Exactly solvable pieces for the SU(3) Heisenberg model on the pendant-spin rutile net, J = (1, 1, 1, 1)

SU(3) spins, each with three colours, sit on the infinite rutile net with one extra site hanging from every site. Its 3D cell has twelve sites (A1, A2, B1 to B4, C1, C2, D1 to D4), and B1(1,−1,0) is B1 shifted by (1,−1,0) cells. Each cell's 18 bonds form four symmetry classes:
class 1, J₁ = 1: A1–B3, A1–B4, A2–B1(1,−1,0), A2–B2 (making three-site paths)
class 2, J₂ = 1: A1–B1, A1–B1(0,0,−1), A1–B2, A1–B2(0,0,−1), A2–B3(0,−1,0), A2–B3(0,−1,1), A2–B4(1,0,0), A2–B4(1,0,1) (making one-dimensional strands)
class 3, J₃ = 1: A1–C1, A2–C2 (to the pendant sites, making dimers)
class 4, J₄ = 1: B1–D1, B2–D2, B3–D3, B4–D4 (to the pendant sites, making dimers)
H = Σ J Pᵢⱼ counts each bond once, and Pᵢⱼ swaps two sites' colours. Bound the ground-state energy per site, e.

Decimal bounds are rounded outwards (lower ones down, upper ones up). Gaps and percentages come from the printed numbers.

Let pₖ be the mean of ⟨P⟩ over class k. The classes have 1/3, 2/3, 1/6 and 1/3 bonds per site, so e = (1/3)p₁ + (2/3)p₂ + (1/6)p₃ + (1/3)p₄. An operator inequality on a small piece, averaged over its symmetry copies, constrains p₁, p₂, p₃ and p₄ in any state. Minimizing e under such constraints gives a lower bound. A piece's sites are numbered as listed. The sum C of all swaps within a set equals Σ (column − row) over the boxes of its Young diagram, which has at most three rows, and subsets' diagrams combine by the Littlewood–Richardson rule. Diagrams are given by row lengths, in the order of the C terms.

Single bonds allow −1 ≤ p₁, p₂, p₃, p₄ ≤ 1, so e ≥ −3/2, with the optimum p = (−1, −1, −1, −1).

Stars.
(a) On the seven-arm star {A1, B1, B2, B3, B4, C1, B1(0,0,−1), B2(0,0,−1)}, P₁₂+P₁₃+P₁₄+P₁₅+P₁₆+P₁₇+P₁₈ = C(1…8) − C(2…8) has minimum −2, at [4,3,1] [4,3] (C = 4, 6), [5,2,1] [5,2] (C = 7, 9) and [6,1,1] [6,1] (C = 12, 14), and next −1. Its bonds 1–4, 1–5 (class 1), 1–2, 1–3, 1–7, 1–8 (class 2) and 1–6 (class 3) give 2p₁ + 4p₂ + p₃ ≥ −2, which the last optimum's −7 violates.
By p₄ ≥ −1 and (a), e = (1/3)p₄ + (1/6)(2p₁ + 4p₂ + p₃) ≥ −1/3 − 1/3 = −2/3, now at p = (0, −1/2, 0, −1).

Complete multipartite pieces.
(b) On the square {A1, A1(0,0,1), B1, B2} (opposite corners first), P₁₃+P₁₄+P₂₃+P₂₄ = C(1…4) − C(3,4) − C(1,2) has minimum −2, at [2,1,1] [2] [1,1] (C = −2, 1, −1) and [2,2] [2] [2] (C = 0, 1, 1), up to swapping like groups of sites, and next 0, for example at [2,1,1] [1,1] [1,1] (C = −2, −1, −1). Its four bonds of class 2 give 4p₂ ≥ −2, which the last optimum's −2 just meets.
They gain nothing, as p = (0, −1/2, 0, −1) still satisfies the one inequality kept for these pieces.

Trial states give upper bounds.
A group of n sites, antisymmetrized in n colours, has P = −1 inside. Between groups of n and m sites with s colours in common, ⟨P⟩ = s/(nm).
Colour {A1, B1} with 1,2, {A2, C2} with 1,3, {B2, D2} with 2,3, {B3, D3} with 2,3, {B4, D4} with 2,3, {C1} with 3 and {D1} with 3, and repeat in every cell. Then p₁ = 1/4, p₂ = (−1 + 6 × 1/4 + 1/2)/8 = 1/8, p₃ = (−1 + 0)/2 = −1/2 and p₄ = (3 × (−1) + 0)/4 = −3/4, so e ≤ −1/6 < −0.1666.
Random colours have e = 1/2, and the trial state gains 2/3 on that.

Each row keeps the pieces above it, except in the last column. Gaps run from the exact fractions above to the −1/6 of the trial state, relative to that gain.
pieces added | inequalities kept for these pieces (the strongest for each left side) | e ≥ | gap | e ≥ from these and single bonds
single bonds | 8 | −1.5000 | 200% | −1.5000
stars | 21 | −0.6667 | 75% | −0.6667
complete multipartite pieces | 1 | −0.6667 | 75% | −1.1667
The last column also rests on:
  for complete multipartite pieces, e = (1/3)p₁ + (1/6)p₃ + (1/3)p₄ + (1/6)(4p₂) ≥ −1/3 − 1/6 − 1/3 − 1/3 = −7/6
Of the inequalities kept in all rows together, 20 aren't printed above, as no bound in the table needs them.

So −0.6667 ≤ e ≤ −0.1666. The trial state leaves slack 1/4 in p₄ ≥ −1 and 5/2 in (a). Multiplied by 1/3 and 1/6, that is 17% and 83% of the gap of 1/2. With e ≤ −1/6, the inequalities above force p₂ ≥ −0.500; p₄ ≤ 0.500.

With unweighted pieces alone, the bound depends on the number of colours as follows:
colours | inequalities that decide | e ≥
2 | 2p₁ + p₃ ≥ −1 (three-arm star); 2p₂ + p₄ ≥ −1 (three-arm star) | −1/2
3 | p₄ ≥ −1 (bond); 2p₁ + 4p₂ + p₃ ≥ −2 (seven-arm star) | −2/3
4 | p₄ ≥ −1 (bond); 2p₁ + 4p₂ + p₃ ≥ −3 (seven-arm star) | −5/6
5 | p₄ ≥ −1 (bond); 2p₁ + 4p₂ + p₃ ≥ −4 (seven-arm star) | −1
6 | p₄ ≥ −1 (bond); 2p₁ + 4p₂ + p₃ ≥ −5 (seven-arm star) | −7/6
8 | p₁ ≥ −1 (bond); p₂ ≥ −1 (bond); p₃ ≥ −1 (bond); p₄ ≥ −1 (bond) | −3/2